Temple's bound for an excited level of H₈⁷⁺ as a piece of the triangular lattice

Nuclei 1–8, each of charge 1, are fixed in the xy plane at (0,0), (1,1), (2,0), (3,1), (5,1), (6,2), (7,1) and (8,2), with x in units of 1 and y in units of √3. An electron in ℝ³, at distances r₁, …, r₈ from them, has H = −½Δ − 1/r₁ − … − 1/r₈ in atomic units. We enclose the lowest level E that transforms like z under C₂h, about the centroid, from a trial function's mean ⟨H⟩ and variance σ².

Bounds are rounded outwards (lower ones down, upper ones up), and gaps come from the printed numbers. Each basis's ⟨H⟩ and Eckart's numerator are rounded up, and ρ and Eckart's denominator down.

The point group C₂h makes the sites within {1,8}, {2,7}, {3,6} and {4,5} equivalent. The distances, which the sums use unrounded, are
site | to 1 | to 2 | to 3 | to 4 | to 5 | to 6 | to 7 | to 8 | others' charge/distance, summed
1 | 0 | 2 | 2 | 3.46 | 5.29 | 6.93 | 7.21 | 8.72 | 1.88
2 | 2 | 0 | 2 | 2 | 4 | 5.29 | 6 | 7.21 | 2.24
3 | 2 | 2 | 0 | 2 | 3.46 | 5.29 | 5.29 | 6.93 | 2.31
4 | 3.46 | 2 | 2 | 0 | 2 | 3.46 | 4 | 5.29 | 2.52

All trial functions below have E's symmetry. If ρ is at most the next level of that symmetry, then ⟨(H−E)(H−ρ)⟩ ≥ 0, so E ≥ ⟨H⟩ − σ²/(ρ − ⟨H⟩) once ⟨H⟩ < ρ. Birman–Schwinger with N Sturmian shells on each of the 8 sites and a bounded tail certifies these floors under the first three such levels:
N | lowest | second | third | time
2 | −4.10 | −4.03 | −3.99 | 20 ms
4 | −2.44 | −2.16 | −1.95 | 20 ms
6 | −2.18 | −1.83 | −1.57 | 40 ms
8 | −2.13 | −1.72 | −1.47 | 0.1 s
12 | −2.12 | −1.69 | −1.45 | 1.5 s
13 | −2.119 | −1.679 | −1.440 | 2.3 s
So take ρ = −1.68.

Now give each site Gaussians with exponents 0.012×2.5ʲ, j = 0–16 for p, 0–7 for d and 2–5 for f, and keep their combinations of that symmetry; the interval integrals take 21 s. Temple uses the Ritz vector, and Lehmann's bound is Temple's maximized over the basis, which grows in j or in angular momentum, whichever gives the smaller σ². The split is the percentage of σ² within 0.1 of a site, from 0.1 to 1, and beyond 1 (uncertified).
basis | size | ⟨H⟩ | σ² ≤ | split | Temple | Lehmann | its gap/(−E)
p, j≤4 | 20 | −2.1101 | 0.0273 | 1/58/41 | −2.174 | −2.166 | 2.6%
p, j≤6 | 28 | −2.1125 | 0.0124 | 2/29/69 | −2.142 | −2.137 | 1.2%
pd, j≤6 | 84 | −2.11769 | 0.00282 | 7/57/36 | −2.1242 | −2.1239 | 0.29%
pd, j≤8 | 100 | −2.11772 | 0.00137 | 5/24/71 | −2.1209 | −2.1206 | 0.14%
pdf, j≤8 | 148 | −2.118002 | 0.000155 | 52/30/18 | −2.11836 | −2.11835 | 0.016%
pdf, j≤11 | 160 | −2.1180028 | 3.90×10⁻⁵ | 4/23/73 | −2.118092 | −2.118087 | 0.0040%
pdf, j≤16 | 180 | −2.1180028 | 3.77×10⁻⁵ | 1/24/75 | −2.118089 | −2.118083 | 0.0038%
In the last row Temple's bound is 3.77×10⁻⁵/0.438 ≈ 8.6×10⁻⁵ under ⟨H⟩, and beats the Sturmian floor −2.119.

Raising the top exponent from 18 to 286 divides σ² by 4.0 and lifts Temple's bound by 0.00027, while the unrounded ⟨H⟩ moves by 4×10⁻⁷.

Leaving out some of the 180 functions moves the two unrounded bounds as follows:
left out | ⟨H⟩ rises by | Lehmann falls by
j>8 | 4.3×10⁻⁷ | 0.00026
exponents up to 0.03 | 1.7×10⁻⁶ | 7.6×10⁻⁶
d | 0.00090 | 0.0046
f | 0.00028 | 0.0023
those on {1,8} | 0.00012 | 0.00022
those on {2,7} | 0.00092 | 0.0020
those on {3,6} | 0.0018 | 0.0036
those on {4,5} | 0.020 | 0.014

The second level's floor from N = 4, −2.16, is under E itself and can't serve as ρ. With ρ = −1.83 from N = 6, Temple's last gap would be 0.00013 in place of 8.6×10⁻⁵. Lehmann's method with two levels under ρ = −1.44 gives E ≥ −2.118055. Its floor for the second level of this symmetry, with the second Ritz value, puts that level in [−1.67693, −1.67663], which is [0.44107, 0.44143] above E. By Eckart's inequality, at most (⟨H⟩ − E)/(ρ − E) ≤ 5.3×10⁻⁵/0.438 ≤ 0.00013 of the last Ritz vector's squared norm lies outside the true state. Altogether −2.118055 ≤ E ≤ −2.1180028.